Frustrating spins 1/2 on a 3×4 grid

All 12 sites have spin s = 1/2. H = Σ J Sᵢ·Sⱼ over 17 bonds:
J = 1 on 2–6, 3–7, 5–6, 7–8, 9–10, 11–12
J = −1 on 1–5, 2–3, 4–8, 6–7, 6–10, 7–11
J = x on 1–2, 3–4, 5–9, 8–12, 10–11
As x rises from 0, bound the first point x* at which the ground state's total spin changes.

Bounds are rounded outwards (lower ones down, upper ones up), and the intercepts and slopes of the states' lines are rounded up. Percentages come from the printed bounds.

Write H = A + xB. For x ≤ 0, Lieb–Mattis applies to the sublattices {1…5,8,9,12} and {6,7,10,11}, of spins 8×1/2 = 4 and 4×1/2 = 2, so S = 2. Let E be the lowest energy with S = 2, and F that of the other 6 sectors. Certified diagonalization (<0.1 s) gives, at x = 0:
S | multiplets | energy ≥ | slope ⟨B⟩ ≤
0 | 132 | −4.097 | 0.209
1 | 297 | −4.217 | 0.405
2 | 275 | −4.337 | 0.656
3 | 154 | −3.416 | 0.973
4 | 54 | −2.417 | 1.135
5 | 11 | −1.291 | 1.181
The one sector left out has energy ≥ −0.001.

Split B into solvable pieces:
  S₁·S₂ ≥ −(1/2)×(1/2 + 1) = −0.75; likewise S₃·S₄
  S₅·S₉ ≥ −(1/2)×(1/2 + 1) = −0.75; likewise S₈·S₁₂
  S₁₀·S₁₁ ≥ −(1/2)×(1/2 + 1) = −0.75
So B ≥ −2×0.75 − 2×0.75 − 0.75 = −3.75. By Weyl, F ≥ −4.217 − 3.75x while E's state at x = 0 gives E ≤ −4.336 + 0.656x, so x* ≥ 0.119/4.406 ≥ 0.0270.

E and F are concave, so they lie above their chords and below their states' lines ⟨A⟩ + x⟨B⟩. The spin holds while one of E's lines is under F's chords, and has changed once one of F's lines is under E's chords. A coarse scan first finds the spin changed at x = 0.5, so start there.
x = 0.5: E ≥ −4.148 with line −4.134 − 0.026x, and F ≥ −4.217 (S = 0) with line −3.795 − 0.842x.
  −4.336 + 0.656x minus F's chord is −0.119 at 0 and 0.209 at 0.5, so x* ≥ 0.5×0.119/0.328 ≥ 0.18.
  −3.795 − 0.842x minus E's chord is 0.542 at 0 and −0.068 at 0.5, so x* ≤ 0.5×0.542/0.61 ≤ 0.45.
x = 0.3: E ≥ −4.183 with line −4.284 + 0.34x, and F ≥ −4.144 (S = 1) with line −4.159 + 0.054x.
  [0, 0.3] is safe: at worst, at 0.3, −4.182 < −4.144.
  −4.284 + 0.34x minus F's chord is −0.038 at 0.3 and 0.103 at 0.5, so x* ≥ 0.3 + 0.2×0.038/0.141 ≥ 0.353.
  −3.795 − 0.842x minus E's chord is 0.1354 at 0.3 and −0.068 at 0.5, so x* ≤ 0.3 + 0.2×0.1354/0.2034 ≤ 0.434.
x = 0.4: E ≥ −4.157 with line −4.228 + 0.181x, and F ≥ −4.147 (S = 1) with line −4.099 − 0.117x.
  [0.3, 0.4] is safe: at worst, at 0.4, −4.155 < −4.147.
  −4.228 + 0.181x minus F's chord is −0.0086 at 0.4 and 0.0795 at 0.5, so x* ≥ 0.4 + 0.1×0.0086/0.0881 ≥ 0.409.
  −3.795 − 0.842x minus E's chord is 0.0252 at 0.4 and −0.068 at 0.5, so x* ≤ 0.4 + 0.1×0.0252/0.0932 ≤ 0.428.
x = 0.44: E ≥ −4.1504 with line −4.1962 + 0.1044x, and F ≥ −4.1711 (S = 0) with line −3.8743 − 0.6744x.
  −4.228 + 0.181x minus F's chord is −0.0086 at 0.4 and 0.02274 at 0.44, so x* ≥ 0.4 + 0.04×0.0086/0.03134 ≥ 0.4109.
  −3.8743 − 0.6744x minus E's chord is 0.01294 at 0.4 and −0.020636 at 0.44, so x* ≤ 0.4 + 0.04×0.01294/0.033576 ≤ 0.4155.
x = 0.413: E ≥ −4.1539 with line −4.2185 + 0.1565x, and F ≥ −4.1539 (S = 0) with line −3.9062 − 0.5995x.
  −4.2185 + 0.1565x minus F's chord is −0.0089 at 0.4 and 0.0000345 at 0.413, so x* ≥ 0.4 + 0.013×0.0089/0.0089345 ≥ 0.4129.
  −3.9062 − 0.5995x minus E's chord is 0.0001065 at 0.413 and −0.01958 at 0.44, so x* ≤ 0.413 + 0.027×0.0001065/0.0196865 ≤ 0.4132.

So 0.4129 ≤ x* ≤ 0.4132. The width is 0.073% of the lower end, and Weyl's bound reached 6.5% of that end. To first order in x, S = 1 would cross at (−4.217 + 4.337)/(0.656 − 0.405) ≈ 0.478. Classical spins start to cant near 0.225. Further diagonalization finds a ground state with S = 0 at x = 0.414 and 0.5; S = 1 at x = 1, 1.5, 2, 3, 5 and 10.